Vibrational levels v = 0 to 7 of ¹²³Sb²H⁺

The ²Π state of ¹²³Sb²H⁺, not rotating and with electron spin ignored, is modelled in cm⁻¹ on the whole line by

H = −19.14 d²/dx² + V, V = 26130y² + 1300y³ + 500y⁴ − 700y⁵ + 500y⁶, y = 1 − e⁻ˣ < 1.

Here x = 1.5(r − 1.715) for a bond length r in Å, and the reduced mass 1.9816 u gives the kinetic coefficient K = 19.14. V was fitted to CCSD(T)/def2-TZVPP energies from 1.37 to 2.43 Å (rms error 7 cm⁻¹ about its unrounded minimum) and made to keep a single well outside that range; the rounded numbers define H.

Enclose the eigenvalues E₀ < … < E₇. Could a single Morse curve have these 8 levels? All claims are about this model, not about experiment.

Bounds, including derived ones and any figure marked "at least", are rounded outwards (lower ones down, upper ones up). Unless stated otherwise, widths and differences come from the printed numbers.

A lower bound on E₇ from a trial function needs one on E₈ first. The Morse curve M = 26500(y + 0.007)² − 119 lies under V, since V − M ≈ 117.7 − 371y − 370y² + 1300y³ + 500y⁴ − 700y⁵ + 500y⁶ is never negative for y ≤ 1 (Sturm's theorem). Its levels, 1434.344(v + ½) − 19.14(v + ½)² − 119, are lower bounds by the min–max principle: E₀ ≥ 593.3, E₁ ≥ 1989.4, E₂ ≥ 3347.2, E₃ ≥ 4666.7, E₄ ≥ 5947.9, E₅ ≥ 7190.9, E₆ ≥ 8395.5, E₇ ≥ 9561.9 and E₈ ≥ 10690.0.

As trial functions take φ_v = exp(−(36.87 − v)x − 37.2e⁻ˣ) L_v^(73.74 − 2v)(74.4e⁻ˣ), with L a Laguerre polynomial. They are the eigenfunctions of a Morse curve close to 26487(y + 0.00457)², and their mean energies ε and variances σ² are rational. Kato's inequalities, ε − σ²/(β − ε) ≤ E_v ≤ ε + σ²/(ε − α) for E_(v−1) ≤ α < ε < β ≤ E_(v+1), pass each level's best bound so far to its neighbour. Going down, the first step is 9628.863 − 1971.7/(10690.0 − 9628.863) for E₇. Going up from E₀ ≤ 703.30, the first step is 2082.915 + 1242/1379.615 for E₁.

v | ε | σ² | lower | upper
0 | 703.299 | 546.5 | 702.90 | 703.30
1 | 2082.915 | 1242 | 2081.99 | 2083.82
2 | 3427.941 | 1341 | 3426.91 | 3428.94
3 | 4738.220 | 1167 | 4737.30 | 4739.12
4 | 6013.598 | 968.6 | 6012.81 | 6014.36
5 | 7253.926 | 940.1 | 7253.14 | 7254.69
6 | 8459.061 | 1234 | 8458.00 | 8460.09
7 | 9628.863 | 1971.7 | 9627.00 | 9630.56

Lehmann's method uses all functions at once: if (H − λ)(H − 10690.0) is negative on a j-dimensional space, at least j levels lie between λ and 10690.0, and as at most 8 lie below that, E_(8−j) > λ. Take exp(−(29.87 + k)x − 37.2e⁻ˣ) for k = 0, …, N − 1, which span φ₀ to φ₇ at N = 8. With Ritz values from above, the widths for some of the levels, in parts per million of the fundamental (1380 cm⁻¹), are as follows. The first row is the table above, and the others are taken before rounding. Only the first row's time includes optimizing the exponents.

functions | E₀ | E₁ | E₃ | E₅ | E₆ | E₇ | time
one each | 290 | 1300 | 1300 | 1100 | 1500 | 2600 | 800 ms
N = 8 | <0.001 | 0.0081 | 5.1 | 130 | 270 | 970 | 8 ms
N = 12 | <0.001 | <0.001 | <0.001 | 0.035 | 0.10 | 15 | 10 ms
N = 16 | <0.001 | <0.001 | <0.001 | <0.001 | <0.001 | 0.0094 | 20 ms

For v = 2, 3 and 4, ε is provably below E_v (by up to 0.077), so the mean alone would have been a false upper bound. The best of these enclosures for ¹²³Sb²H⁺, rounded outwards, are:

v | E_v | E_v − 2E_(v−1) + E_(v−2)
0 | [702.9209, 702.9210] | –
1 | [2082.7993, 2082.7994] | –
2 | [3427.9703, 3427.9704] | [−34.7076, −34.7072]
3 | [4738.2970, 4738.2971] | [−34.8445, −34.8441]
4 | [6013.6416, 6013.6417] | [−34.9823, −34.9819]
5 | [7253.8657, 7253.8658] | [−35.1207, −35.1203]
6 | [8458.8319, 8458.8320] | [−35.2581, −35.2577]
7 | [9628.4040, 9628.4041] | [−35.3943, −35.3939]

A Morse spectrum has equal second differences, so these levels are not one. Extrapolating it from the lowest three gives 21E₂ − 35E₁ + 15E₀ for v = 7. That lies in [9633.2108, 9633.2179], and is too high by at least 4.8 cm⁻¹.

Gaps and ratios use the printed bounds unless stated. Intermediate decimals and uncertified values are each rounded from full precision.